A bulk donor with spin–orbit coupling along one axis, in a Zeeman field

In effective atomic units, H = ½p² + 0.6σ_yp_z − σ_z − 1/r, with Pauli matrices σ. Enclose E, the lowest level with L_z = m = 0 and odd parity under z → −z combined with σ_z, in the 3D continuum.

Bounds are rounded outwards (lower ones down, upper ones up). Gaps and percentages come from the printed numbers.

Without the attraction, H₀ has the lowest band ½p² − √((0.6p_z)² + 1²). At its minimum the spin lies along the field, and the energy is E₀ = −1.

Absorbing the coupling into a matrix gauge field costs at most 0.36/2, so the diamagnetic inequality gives E ≥ −0.5 − 0.18 − 1 = −1.68. Giving 0.36p² to the attraction puts its lowest level in this sector, n = 1, at −0.5/0.72. Then the band of H₀ − 0.36p² starts at −0.6²/0.56 − 0.28·1²/0.72 = −65/63. Together, E ≥ −1.7262. From above, the trial function e^(−λr) with nℓ, spin = 1s, ↓ has ⟨H⟩ = 0.5λ² − λ + 1, and λ = 1 gives E ≤ 0.5.

To prove E ≥ ε, show that H − ε has no negative eigenvalue. For a share t of the kinetic energy, write H − ε = [t(p² + λ²)/2 − 1/r] + W. The bracket is diagonal in the Sturmians, which are Coulomb functions with the common exponent λ and ⟨1/r⟩ = 1. Its entries are tλn − 1, with n = radial nodes + ℓ + 1, so only the first few are negative. If W ≥ 0, then W ≥ WP(PWP)⁻¹PW for any projector P (Aronszajn), and with P on a few Sturmians that leaves a finite matrix. For one function φ, with w = ⟨s, Wφ⟩ on each Sturmian s, the determinant changes sign, so that one negative eigenvalue is lifted, if ⟨φ, Wφ⟩ + Σw²/(tλn − 1) < 0. Sturmians left out of a table have w = 0.

Take t = 0.67, λ = 0.9 and ε = −1.28. Then the band of H₀ − 0.335p² starts at −0.6²/0.66 − 0.33·1²/0.72 = −265/264. That is at least ε + tλ²/2 = −1.00865, so W ≥ 0. For the single Sturmian φ with nℓ, spin = 1s, ↓,
  Wφ = [0.297/r + 0.875 + 0.6σ_yp_z − σ_z]φ.
The table has each operator's element between s and φ at λ = 1. By scaling, w is their sum with the weights 0.875/0.9 ≈ 0.97222, 0.6 and −1/0.9 ≈ −1.1111, plus 0.297 for s = φ.
s (nℓ, spin) | overlap | σ_yp_z | σ_z | w | tλn − 1 | w²/(tλn − 1)
1s, ↓ | 1 | 0 | −1 | 2.380 | −0.397 | −14.27
2s, ↓ | −√2/2 | 0 | √2/2 | −1.473 | 0.206 | 10.53
2p, ↑ | 0 | √2/2 | 0 | 0.4243 | 0.206 | 0.8739
The last column and ⟨φ, Wφ⟩ = 2.380 add up to −0.49 < 0. That lifts the bracket's only negative entry, so E ≥ −1.28.

Now P takes all Sturmians with n ≤ N. The upper bound is Rayleigh–Ritz's in the same shells, with its own λ, and both are checked in interval arithmetic.
N | functions | λ | t | lower | upper | gap/binding | seconds, given λ
1 | 1 | 0.9 | 0.67 | −1.28 | 0.5 | 11 | 0.009
2 | 3 | 0.75 | 0.67 | −1.193 | −1.145 | 0.29 | 0.009
3 | 6 | 0.8 | 0.51 | −1.1666 | −1.1613 | 0.032 | 0.009
5 | 15 | 0.8 | 0.51 | −1.163694 | −1.163599 | 5.8e-4 | 0.009
7 | 28 | 1 | 0.327 | −1.1636316 | −1.16362955 | 1.3e-5 | 0.01
10 | 55 | 1 | 0.32 | −1.1636301925 | −1.1636301888 | 2.3e-8 | 0.01
The binding energy obeys 0.1636301888 ≤ E₀ − E ≤ 0.1636301925, and relative gaps use its lower end. The earlier lower bounds fall short of the best upper one by 316% (diamagnetic inequality), 344% (shared kinetic energy) and 71% (one-function projection).

Perturbation theory from −1/2 adds 1 at first order, and −0.18 (ℓ = 1) at second order. Its total, 0.32, is above the best upper bound by 907% of the binding energy.

Keeping only the lowest angular momenta, at N = 7 and the same λ, with t searched afresh:
max ℓ | its weight in ψ at N = 10 (uncertified) | lower | upper
0 | 0.0173 | −1.27 | 0.5
1 | 0.9652 | −1.231 | −1.146
2 | 0.0092 | −1.1681 | −1.1618
3 | 0.0082 | −1.1651 | −1.16345
4 | 8.8e-5 | −1.163652 | −1.163615

The best Ritz function's moments (uncertified), with the first trial's in brackets, are ⟨1/r⟩ ≈ 0.334 (1.00), ⟨r⟩ ≈ 3.83 (1.50), ⟨σ_yp_z⟩ ≈ −0.166 (0) and ⟨σ_z⟩ ≈ 0.947 (−1.00).

Other levels, bounded the same way:
sector | level | lower | upper | level − E ≥ | ≤
m = 0, even parity | 1 | −1.54489 | −1.54488 | −0.38126 | −0.38124
m = 1, even parity | 1 | −1.13481 | −1.13480 | 0.02882 | 0.02884
m = 1, odd parity | 1 | −1.06648 | −1.06646 | 0.09715 | 0.09718

The sector's lowest level of H + gσ_z is concave in g, and its slope is the mean ⟨σ_z⟩. So the chords between lower bounds at ±g and E ≤ −1.1636301888 enclose that mean.
g | lower at g | lower at −g | mean ≥ | ≤
0.3 | −0.8894367593 | −1.4522338050 | 0.913 | 0.963
0.03 | −1.1352909793 | −1.1920953622 | 0.9446 | 0.9489
0.003 | −1.1607903692 | −1.1664712737 | 0.94660 | 0.94703